Two-sided bounds on the three lowest triplet M = 0⁻ levels of charges −1, −1, +2 with masses 1, 1, ∞ in a plane

Particles 1, 2 and 3 have charges −1, −1, +2 and masses 1, 1, ∞, and move in a continuous plane, with 1/r potentials. The first two are identical, with spin ½. With ħ = 1,
H = p₁²/2 + p₂²/2 − 2/r₁ − 2/r₂ + 1/r₁₂,
where r₁ and r₂ are measured from particle 3.
The triplet M = 0⁻ sector has angular momentum 0, odd parity under reflection and antisymmetry in the positions of 1 and 2. It has no s orbitals, so its continuum starts at E∞ = −8/9, the 2p energy of the pair (1, 3). Enclose its lowest levels E₁ ≤ E₂ ≤ E₃, relative to the binding energies Bₖ = E∞ − Eₖ.

Bounds and the final ranges are rounded outwards (lower ends down, upper ends up). Gaps, shortfalls and percentages in the text come from the printed numbers, unless stated otherwise.

Dropping the repulsion. Removing the positive term 1/r₁₂ lowers every level and leaves the hydrogenic energies −2/(n₁ − ½)² − 2/(n₂ − ½)², of which those with both particles above 2p lie in the continuum. So E₁ ≥ −1.7778 (2p²), E₂ ≥ −1.2089 (2p3p), E₃ ≥ −1.0522 (2p4p) and E₄ ≥ −0.9877 (2p5p). These products are antisymmetrized and coupled to M = 0⁻. The radial functions begin 2p ∝ r exp(−(4/3)r), 3p ∝ r(1 − (8/15)r) exp(−0.8r), 4p ∝ r(1 − 0.762r + 0.109r²) exp(−(4/7)r) and 5p ∝ r(1 − (8/9)r + 0.198r² − 0.0117r³) exp(−(4/9)r).

Bazley's projection. Part of the repulsion can be put back: summed over the lowest j of these states, Cauchy–Schwarz gives 1/r₁₂ ≥ Σ |m⟩(D⁻¹)ₘₙ⟨n| with Dₘₙ = ⟨m|r₁₂|n⟩. For 2p², 2p3p, 2p4p and 2p5p,
D ≈ [2.17, −0.616, −0.250, −0.149; −0.616, 4.74, −1.32, −0.544; −0.250, −1.32, 9.14, −2.47; −0.149, −0.544, −2.47, 15.1],
D⁻¹ ≈ [0.485, 0.0719, 0.0268, 0.0118; 0.0719, 0.233, 0.0399, 0.0156; 0.0268, 0.0399, 0.122, 0.0216; 0.0118, 0.0156, 0.0216, 0.0704],
whose diagonal keeps 85%, 81%, 81% and 76% of their mean repulsions 0.573, 0.286, 0.150 and 0.0924. Adding such a matrix, unrounded, to the j energies and diagonalizing gives the bounds below, for some of the j tried. States left out keep their energies, and are named in brackets where they set a bound.
j | up to | E₁ ≥ | E₂ ≥ | E₃ ≥ | E₄ ≥
1 | 2p² | −1.3179 | −1.2089 (2p3p) | −1.0522 (2p4p) | −0.9877 (2p5p)
2 | 2p3p | −1.3123 | −1.0522 (2p4p) | −0.9877 (2p5p) | −0.9779
3 | 2p4p | −1.3108 | −0.9921 | −0.9877 (2p5p) | −0.9551 (2p6p)
4 | 2p5p | −1.3101 | −0.9921 | −0.9551 (2p6p) | −0.9372
5 | 2p6p | −1.3098 | −0.9921 | −0.9374 | −0.9363 (2p7p)
6 | 2p7p | −1.3096 | −0.9920 | −0.9374 | −0.9245 (2p8p)
7 | 2p8p | −1.3095 | −0.9920 | −0.9374 | −0.9171
9 | 2p10p | −1.3094 | −0.9920 | −0.9374 | −0.9171

Temple and Lehmann. Take the bound on E₄ as ρ = −0.9171. No level lies between E₃ and ρ, so (H − E₃)(H + 0.9171) ≥ 0. Any ψ with ⟨H⟩ < −0.9171 and variance σ² then gives E₃ ≥ ⟨H⟩ − σ²/(−0.9171 − ⟨H⟩). Temple's bound uses the third Rayleigh–Ritz function, and Lehmann's the function that maximizes the right-hand side, among
ψ = AP(Ω) exp(−1.33r₁ − 0.48r₂) + AP(Ω − 2) exp(−1.5r₁ − 1.5r₂) − (1 ↔ 2),
where A = x₁y₂ − y₁x₂, and each P(n) is any polynomial of degree n in r₁, r₂, r₁₂ (absent for n < 0). For φ = A exp(−1.33r₁ − 0.48r₂), with θᵢ the angle at particle i,
Hφ/φ ≈ −0.99965 − 0.005/r₁ − 1.28/r₂ + 1/r₁₂,
[H, r₁₂]φ/φ ≈ −3/r₁₂ + 1.33 cos θ₁ + 0.48 cos θ₂,
so a factor 1 + (1/3)r₁₂ cancels φ's pole at r₁₂ = 0. The table gives the Ritz upper bound, that function's variance, the two lower bounds, and the gap from Lehmann to Ritz.
Ω | terms | Ritz | σ² | Temple | Lehmann | gap/B₃ | seconds
1 | 4 | −0.279 | 0.549 | – | – | – | 0.04
2 | 11 | −0.909 | 0.0224 | – | – | – | 0.08
3 | 23 | −0.9318 | 0.00202 | −1.07 | −0.952 | 0.44 | 0.1
4 | 42 | −0.9344 | 4.35e-4 | −0.960 | −0.9359 | 0.033 | 0.2
5 | 69 | −0.93484 | 5.90e-5 | −0.9382 | −0.93496 | 0.0026 | 0.4
7 | 154 | −0.9348820 | 5.91e-7 | −0.934916 | −0.9348853 | 7.2e-5 | 2
9 | 290 | −0.93488221 | 1.76e-8 | −0.93488320 | −0.93488266 | 9.8e-6 | 5
Up to Ω = 2 the Ritz value exceeds −0.9171, so no lower bound is given. At Ω = 3, by the unrounded values, Lehmann gives up about 8.4e-4 in ⟨H⟩ to cut σ² from 0.00202 to 2.91e-4. Interval arithmetic certifies −0.93488266 ≤ E₃ ≤ −0.93488221, and the upper bound gives the scale B₃ ≈ 0.04599.

A certificate of 10 terms:
ψ = (1 − 0.638r₂ + 0.154r₂² − 0.0209r₂r₁₂ − 0.028r₂³ + 0.00235r₂²r₁₂ + 0.00199r₂⁴) A exp(−1.33r₁ − 0.48r₂) + (0.224r₁₂ − 0.11r₁r₂ + 0.214r₂r₁₂) A exp(−1.5r₁ − 1.5r₂) − (1 ↔ 2)
has ⟨H⟩ ≈ −0.93400 and σ² ≈ 1.69e-4. Subtracting 1.69e-4/0.0169 gives E₃ ≥ −0.9440, which is 0.20 B₃ short of the upper bound. Refitting without each term in turn, with unrounded coefficients, multiplies the shortfall by 3.4, 3.2, 2.3, 2.0, 3.0, 1.7, 5.1, 1.5, 1.3, 1.5. With so few terms the bound is still weaker than Bazley's −0.9374.

Uncertified moments of three trial functions for E₃, where a cusp is the mean logarithmic slope of ψ/A at contact:
function | Ritz, Ω = 3 | Lehmann, Ω = 3 | Ritz, Ω = 9
⟨r₁⟩ = ⟨r₂⟩ | 7.389 | 7.116 | 8.766
⟨r₁₂⟩ | 13.40 | 12.86 | 16.13
⟨1/r₁₂⟩ | 0.1010 | 0.1061 | 0.08302
cusp in r₁ (Kato's value: −4/3) | −1.325 | −1.336 | −1.333
cusp in r₁₂ (Kato's value: 1/3) | 0.293 | 0.277 | 0.330

Level 2. The lower bound on E₃, rounded down, now serves as ρ = −0.9349, with
ψ = AP(Ω) exp(−1.33r₁ − 0.68r₂) + AP(Ω − 2) exp(−2r₁ − 2r₂) − (1 ↔ 2). Its first term has Hφ/φ ≈ −1.11565 − 0.005/r₁ − 0.98/r₂ + 1/r₁₂.
Ω | terms | Ritz | σ² | Temple | Lehmann | gap/B₂ | seconds
1 | 4 | −0.948 | 0.0314 | −3.4 | −1.29 | 3.6 | 0.04
2 | 11 | −0.981 | 0.00271 | −1.040 | −1.002 | 0.22 | 0.08
3 | 23 | −0.9843 | 6.41e-4 | −0.998 | −0.9866 | 0.024 | 0.1
4 | 42 | −0.98464 | 4.80e-5 | −0.98561 | −0.98485 | 0.0022 | 0.3
5 | 69 | −0.984662 | 5.33e-6 | −0.98477 | −0.984683 | 2.2e-4 | 0.4
7 | 154 | −0.98466405 | 5.06e-8 | −0.9846651 | −0.98466455 | 5.2e-6 | 1
9 | 290 | −0.9846640609 | 4.97e-9 | −0.984664161 | −0.984664117 | 5.9e-7 | 4
At Ω = 2, by the unrounded values, Lehmann gives up about 8.8e-4 in ⟨H⟩ to cut σ² from 0.00271 to 9.55e-4. So −0.984664117 ≤ E₂ ≤ −0.9846640609, and the upper bound gives the scale B₂ ≈ 0.09578.

A certificate of 9 terms:
ψ = (1 − 0.049r₁ + 0.17r₁₂ − 0.11r₂² − 0.073r₂r₁₂ − 0.0028r₂⁴) A exp(−1.33r₁ − 0.68r₂) + (1.3 + 1.9r₂r₁₂ − 0.27r₁₂²) A exp(−2r₁ − 2r₂) − (1 ↔ 2)
has ⟨H⟩ ≈ −0.98420 and σ² ≈ 3.72e-4. Subtracting 3.72e-4/0.0493 gives E₂ ≥ −0.9918, which is 0.075 B₂ short of the upper bound. Refitted without each term in turn, the shortfall grows by factors of 5.0, 1.2, 1.7, 2.3, 2.1, 3.0, 3.4, 2.1, 1.3.

Lehmann's bound on E₂ at Ω = 5, with other proved values of ρ, each rounded down, and its shortfall from the upper bound −0.9846640609:
level that ρ bounds, and how | ρ | E₂ ≥ | shortfall/B₂
E₃, Bazley, j = 4 | −0.9551 | −0.984701 | 3.9e-4
E₃, Bazley, j = 9 | −0.9374 | −0.984685 | 2.2e-4
E₃, as above | −0.9349 | −0.984683 | 2.0e-4
Lehmann's method can also skip a level. Bazley gives E₄ ≥ −0.9171, and if (H − E)(H + 0.9171) is negative on a two-dimensional space, then two levels lie in between, so E₂ > E. At Ω = 5 that gives E₂ ≥ −0.984680, and cuts the shortfall from 2.0e-4 to 1.7e-4 B₂.

Level 1. The lower bound on E₂, rounded down, now serves as ρ = −0.985, with
ψ = AP(Ω) exp(−1.33r₁ − 1.6r₂) + AP(Ω − 2) exp(−2.7r₁ − 2.7r₂) − (1 ↔ 2). Its first term has Hφ/φ ≈ −2.16445 − 0.005/r₁ + 0.4/r₂ + 1/r₁₂.
Ω | terms | Ritz | σ² | Temple | Lehmann | gap/B₁ | seconds
0 | 1 | −1.13 | 0.250 | −2.9 | −2.9 | 4.6 | 0.03
1 | 4 | −1.259 | 0.0332 | −1.39 | −1.318 | 0.15 | 0.03
2 | 11 | −1.2729 | 0.00399 | −1.287 | −1.2754 | 0.0065 | 0.1
3 | 23 | −1.27361 | 2.05e-4 | −1.27433 | −1.27377 | 4.2e-4 | 0.2
5 | 69 | −1.27364118 | 9.17e-7 | −1.2736444 | −1.2736430 | 4.7e-6 | 0.5
7 | 154 | −1.273641219 | 2.023e-8 | −1.273641290 | −1.273641263 | 1.1e-7 | 1
At Ω = 2, by the unrounded values, Lehmann gives up about 0.0016 in ⟨H⟩ to cut σ² from 0.00399 to 0.00116. So −1.273641263 ≤ E₁ ≤ −1.273641219, and the upper bound gives the scale B₁ ≈ 0.3848.

A certificate of 8 terms:
ψ = (r₂ + 0.12r₁₂ − 0.39r₁r₂ + 0.11r₁² + 0.12r₂r₁₂ + 0.081r₁²r₂) A exp(−1.33r₁ − 1.6r₂) + (0.57 + 1.1r₂) A exp(−2.7r₁ − 2.7r₂) − (1 ↔ 2)
has ⟨H⟩ ≈ −1.27172 and σ² ≈ 0.00181. Subtracting 0.00181/0.28672 gives E₁ ≥ −1.2781, which is 0.012 B₁ short of the upper bound. Refitted without each term in turn, the shortfall grows by factors of 9.5, 2.3, 3.5, 3.5, 3.1, 2.4, 5.6, 2.1.

Where the slack in E₁ is. By quadrature, each range of the larger distance holds these shares of the Ritz function's probability and variance:
max(r₁, r₂) | probability at Ω = 5 | σ² at Ω = 2 | σ² at Ω = 5
below 0.6 | 0.2% | 47.6% | 18.1%
0.6 to 1 | 2.7% | 26.9% | 21.2%
1 to 3 | 72.8% | 15.5% | 54.3%
3 to 7 | 24.2% | 9.7% | 5.6%
above 7 | 0.1% | 0.3% | 0.8%

Bazley's slack. At j = 9, with an eigenvector of about 0.977 2p² − 0.21 2p3p − 0.051 2p4p − 0.024 2p5p + …, the bound E₁ ≥ −1.3094 falls short of the best upper bound by 0.093 B₁. By the unrounded bounds, adding the single state 3p² recovers 0.34% of the shortfall, 3d² 5.0% and 3p4p 0.11%. These gains needn't add, and these states together recover 6.1%.

What follows. Far out, the outer particle feels −1/r, so B = 0.5/ν² defines an effective quantum number ν. The last 3 columns show how far each lower bound falls short of the best upper one, divided by that level's scale.
k | Bₖ | ν | no repulsion | Bazley | Lehmann
1 | 0.384752330 to 0.384752375 | 1.139 to 1.140 | 1.3 | 0.093 | 1.1e-7
2 | 0.0957751720 to 0.0957752282 | 2.284 to 2.285 | 2.3 | 0.077 | 5.9e-7
3 | 0.04599332 to 0.04599378 | 3.297 to 3.298 | 2.6 | 0.055 | 9.8e-6